The order of the low levels of LiH₆⁷⁺ (centred octahedron, R = 1.5 bohr)

Two electrons move in the continuum around fixed nuclei: H(1) and H(2) are the poles of a regular octahedron and H(3), H(4), H(5) and H(6) go round its equator, all at a distance R from Li at its centre, where R = 1.5. In atomic units Ĥ = h₁ + h₂ + 1/r₁₂, with h = −∇²/2 − 3/r_Li − 1/r_H(1) − 1/r_H(2) − 1/r_H(3) − 1/r_H(4) − 1/r_H(5) − 1/r_H(6). Energies omit the nuclear repulsion, 6·3/1.5 + 12·1/2.1213 + 3·1/3 ≈ 18.657. The point group is Oh, with Li at (0, 0, 0) and H(1) at (0, 1.50, 0) and the others placed by symmetry. Levels are numbered 1¹A₁g, 2¹A₁g, … in each sector. How much of their order can be proved?

Bounds are rounded outwards (lower ones down, upper ones up). Gaps come from the printed numbers.

The states of h below −1.94 are counted by the eigenvalues above 1 of its Birman–Schwinger kernel. Expanding that in 1995 Sturmians, with a bound on the rest, shows that eigenvalue number 27 is at most 0.972, so there are only 26: 3×a₁g + 3×t₁u + 2×eg + 2×t₂g + t₂u + a₂u. Gaussian orbitals |i⟩ approximate those, and t₁u + 2×a₁g + eg + t₂g more allow for correlation. Bounds on their residuals prove h ≥ Σ eᵢ|i⟩⟨i| − 1.94(1 − P), where P projects on all 36. These are the main ones used below, with their radius about the centre of charge, their mean inverse distance from each kind of centre (which shows where they sit) and their e:

orbital | √⟨r²⟩ | ⟨1/r_Li⟩ | ⟨1/r_H(1)⟩ | e
1a₁g | 0.575 | 3.00 | 0.67 | −8.501
1t₁u | 1.33 | 0.94 | 0.66 | −4.880
2a₁g | 1.54 | 1.11 | 0.64 | −4.649
1eg | 1.72 | 0.67 | 0.67 | −3.800
1t₂g | 1.9 | 0.63 | 0.53 | −3.256
2t₁u | 2.2 | 0.70 | 0.50 | −2.886
3a₁g | 2.7 | 0.65 | 0.42 | −2.630
3t₁u | 2.3 | 0.50 | 0.51 | −2.527

Without repulsion a configuration has its bare energy, the sum of its e. A state with an electron outside P is only known to lie above −8.501 − 1.94 = −10.441, a ceiling on every bound from these orbitals. Bazley's projection restores part of the repulsion: by Cauchy–Schwarz, 1/r₁₂ is at least the operator that is (Q r₁₂ Q)⁻¹ on a set Q of configurations and 0 elsewhere, so that replacement lowers every level. Here Q holds all 1296 products, and the true Ĥ in the same space gives upper bounds (63 s). Each gap is relative to the level's distance below the one-electron ion at −8.500.

level | leading configuration (uncertified) | its bare energy | lower | upper | gap
1¹A₁g | (1a₁g)² 97% | −8.501 − 8.501 = −17.002 | −15.418 | −15.260 | 2.3%
1³T₁u | 1a₁g 1t₁u 98% | −8.501 − 4.880 = −13.381 | −12.611 | −12.589 | 0.54%
1¹T₁u | 1a₁g 1t₁u 96% | −8.501 − 4.880 = −13.381 | −12.515 | −12.466 | 1.2%
1³A₁g | 1a₁g 2a₁g 99% | −8.501 − 4.649 = −13.150 | −12.455 | −12.439 | 0.41%
2¹A₁g | 1a₁g 2a₁g 94% | −8.501 − 4.649 = −13.150 | −12.284 | −12.200 | 2.3%
1³Eg | 1a₁g 1eg 99% | −8.501 − 3.800 = −12.301 | −11.683 | −11.662 | 0.66%
1¹Eg | 1a₁g 1eg 98% | −8.501 − 3.800 = −12.301 | −11.678 | −11.651 | 0.86%
1³T₂g | 1a₁g 1t₂g 98% | −8.501 − 3.256 = −11.757 | −11.173 | −11.158 | 0.56%
1¹T₂g | 1a₁g 1t₂g 97% | −8.501 − 3.256 = −11.757 | −11.166 | −11.150 | 0.60%
2³T₁u | 1a₁g 2t₁u 97% | −8.501 − 2.886 = −11.387 | −10.841 | −10.791 | 2.2%
2¹T₁u | 1a₁g 2t₁u 93% | −8.501 − 2.886 = −11.387 | −10.793 | −10.696 | 4.4%
2³A₁g | 1a₁g 3a₁g 99% | −8.501 − 2.630 = −11.131 | −10.678 | −10.642 | 1.7%
3¹A₁g | 1a₁g 3a₁g 95% | −8.501 − 2.630 = −11.131 | −10.628 | −10.538 | 4.4%
3³T₁u | 1a₁g 3t₁u 99% | −8.501 − 2.527 = −11.028 | −10.570 | −10.523 | 2.3%
3¹T₁u | 1a₁g 3t₁u 98% | −8.501 − 2.527 = −11.028 | −10.568 | −10.522 | 2.3%

The same calculation puts every other level at −10.441 or above, so exactly 3·1 + 1·2 + 6·3 + 1·6 + 4·9 = 65 states lie lower, counting each level's spin and spatial degeneracy. The proved order is 1¹A₁g < 1³T₁u < 1¹T₁u < 1³A₁g < 2¹A₁g < {1³Eg, 1¹Eg} < {1³T₂g, 1¹T₂g} < {2³T₁u, 2¹T₁u} < 2³A₁g < {3¹A₁g, 3³T₁u, 3¹T₁u}, with overlapping enclosures in braces.

Separate Temple–Lehmann bounds with correlated Gaussians narrow 1¹A₁g to [−15.27409, −15.27266], 1³T₁u to [−12.59259, −12.59157], 1¹T₁u to [−12.47402, −12.47282] and 2¹A₁g to [−12.244, −12.211].

Where one configuration makes up at least half of both a triplet and a singlet of the same symmetry, the best of these enclosures test Hund's rule. The means are those of the pure configuration in each spin:

configuration | levels | ⟨r₁₂⟩ | ⟨1/r₁₂⟩ | singlet − triplet | lower level
1a₁g 1t₁u | 1³T₁u, 1¹T₁u | 1.42, 1.29 | 0.821, 0.991 | [0.11755, 0.11977] | triplet
1a₁g 2a₁g | 1³A₁g, 2¹A₁g | 1.56, 1.51 | 0.729, 0.986 | [0.195, 0.244] | triplet
1a₁g 1eg | 1³Eg, 1¹Eg | 1.73, 1.72 | 0.652, 0.671 | [−0.016, 0.032] | undecided
1a₁g 1t₂g | 1³T₂g, 1¹T₂g | 1.84, 1.83 | 0.622, 0.639 | [−0.008, 0.023] | undecided
1a₁g 2t₁u | 2³T₁u, 2¹T₁u | 2.13, 2.09 | 0.607, 0.712 | [−0.002, 0.145] | undecided
1a₁g 3a₁g | 2³A₁g, 3¹A₁g | 2.57, 2.56 | 0.488, 0.582 | [0.014, 0.140] | triplet
1a₁g 3t₁u | 3³T₁u, 3¹T₁u | 2.24, 2.24 | 0.501, 0.504 | [−0.045, 0.048] | undecided